Bounds on the addition energy of a ring of 7 sites with bonds to first and second neighbours in the Hubbard model

The seven sites have one orbital each, and the 14 bonds are 1–2–…–7, 1–3, 1–6, 1–7, 2–4, 2–7, 3–5, 4–6 and 5–7. The Hamiltonian is H = −t Σ hᵢⱼ + U Σ nᵢ↑nᵢ↓, where hᵢⱼ = Σσ (c†ᵢσ cⱼσ + h.c.) hops along a bond. Here t = −1 and U = 8, so energies are in units of |t|.

E(N) is the lowest energy of this finite lattice model with N electrons and any spin. We bound Δ = E(6) + E(4) − 2E(5).

Bounds are rounded outwards (lower ones down, upper ones up). Differences and percentages come from the printed numbers.

The one-electron levels are −2.247 (twice), −0.555 (twice), 0.802 (twice) and 4, so five free electrons leave an open shell, with one in the two orbitals at −0.555.

energy | N = 4 | N = 5 | N = 6 | second difference
free electrons | −8.988 | −9.543 | −10.098 | 0.000
least interaction energy | 0 | 0 | 0 | 0
best determinant found (upper bounds) | −5.656 | −5.590 | −4.198 | 1.326
Lanczos vector (upper bounds) | −6.939 | −6.611 | −5.088 | 1.195

The Lanczos vectors have spins 0, 1/2 and 1. To prove Δ > 0, lower bounds on E(4) and E(6) must add up to more than 2×(−6.611) = −13.222. For each N we minimize ⟨H⟩ over moments for which ⟨A†B⟩ is a positive semidefinite matrix and ⟨A†(Σnᵢ − N)⟩ = 0, averaging over the 14 permutations of the sites that preserve H, and verify the dual solution in interval arithmetic. For N = 5 every multiplet has a member with total Sᶻ = ½, so that is fixed too. Operators that lead to an impossible sector are set to annihilate the state. Rung 0 draws A and B from 1, cᵢσ, nᵢ, nᵢ↑nᵢ↓, cᵢ↑cᵢ↓ and the spins Sᵢ, and each later rung adds a family, all together with adjoints, spin-rotated images and i ↔ j.

rung | added | most moments | seconds | E(4) ≥ | E(5) ≥ | E(6) ≥ | Δ ≥ | Δ ≤
0 | – | 33 | 0.08 | −8.988 | −9.543 | −10.098 | −5.864 | 7.059
1 | nᵢ↓cᵢ↑ on the 7 sites | 45 | 0.08 | −7.537 | −7.682 | −6.988 | −1.303 | 3.337
2 | Sᶻᵢcⱼ↑ + S⁻ᵢcⱼ↓ on the 14 bonds | 147 | 0.3 | −7.139 | −7.039 | −5.980 | 0.103 | 2.051
3 | Sᶻᵢcₖ↑ + S⁻ᵢcₖ↓ on the 7 pairs i, k two bonds apart | 222 | 0.5 | −7.081 | −6.929 | −5.781 | 0.360 | 1.831
4 | nᵢcⱼ↑ on the 14 bonds | 375 | 1.9 | −7.043 | −6.887 | −5.680 | 0.499 | 1.747
5 | c†c and cc on all 21 pairs (the D, Q and G conditions) | 461 | 2.5 | −7.016 | −6.861 | −5.672 | 0.534 | 1.695
6 | Sᶻᵢ(nⱼ↓ − ½)cⱼ↑ + S⁻ᵢ(nⱼ↑ − ½)cⱼ↓ on the 14 bonds | 708 | 6.8 | −6.997 | −6.800 | −5.505 | 0.720 | 1.573
7 | three-site density matrices, ρ ⪰ 0 on the 28 connected triples | 847 | 7.2 | −6.983 | −6.777 | −5.458 | 0.781 | 1.527

Rung 2 is the first to prove Δ > 0. By the last, five electrons are favoured over both 4 and 6 for every chemical potential between −6.611 + 6.983 = 0.372 and −5.458 + 6.611 = 1.153. The last brackets on the three energies are 0.044, 0.166 and 0.370 wide, which makes that on Δ 0.746 wide, or 62% of the trial states' |Δ|.

Rung 7 gives these bounds when it is told less about the sector.

rung 7 with | E(4) ≥ | E(5) ≥ | E(6) ≥ | Δ ≥ | Δ ≤
no condition on Sᶻ | −6.983 | −6.815 | −5.458 | 0.781 | 1.603
only ⟨Σnᵢ⟩ = N | −6.986 | −6.818 | −5.461 | 0.775 | 1.609

These are some of the last rung's uncertified moments, with the symmetry-averaged trial states' in brackets.

moment | N = 4 | N = 5 | N = 6
⟨n₁⟩ | 0.571 (0.571) | 0.714 (0.714) | 0.857 (0.857)
Σ⟨nᵢ↑nᵢ↓⟩ | 0.091 (0.098) | 0.110 (0.113) | 0.221 (0.224)

Around other electron numbers, rung 7 gives:

N | E(N) ≥ | E(N) ≤ | Δ ≥ | trial Δ | Δ ≤
2 | −4.494 | −4.493 | – | – | –
3 | −5.804 | −5.799 | 0.121 | 0.166 | 0.176
4 | −6.983 | −6.939 | 1.297 | 1.468 | 1.556
5 | −6.777 | −6.611 | 0.781 | 1.195 | 1.527
6 | −5.458 | −5.088 | 0.285 | 0.639 | 1.379
7 | −3.114 | −2.926 | 2.272 | 2.758 | 3.134
8 | 1.878 | 1.994 | 1.607 | 1.944 | 2.176
9 | 8.709 | 8.858 | – | – | –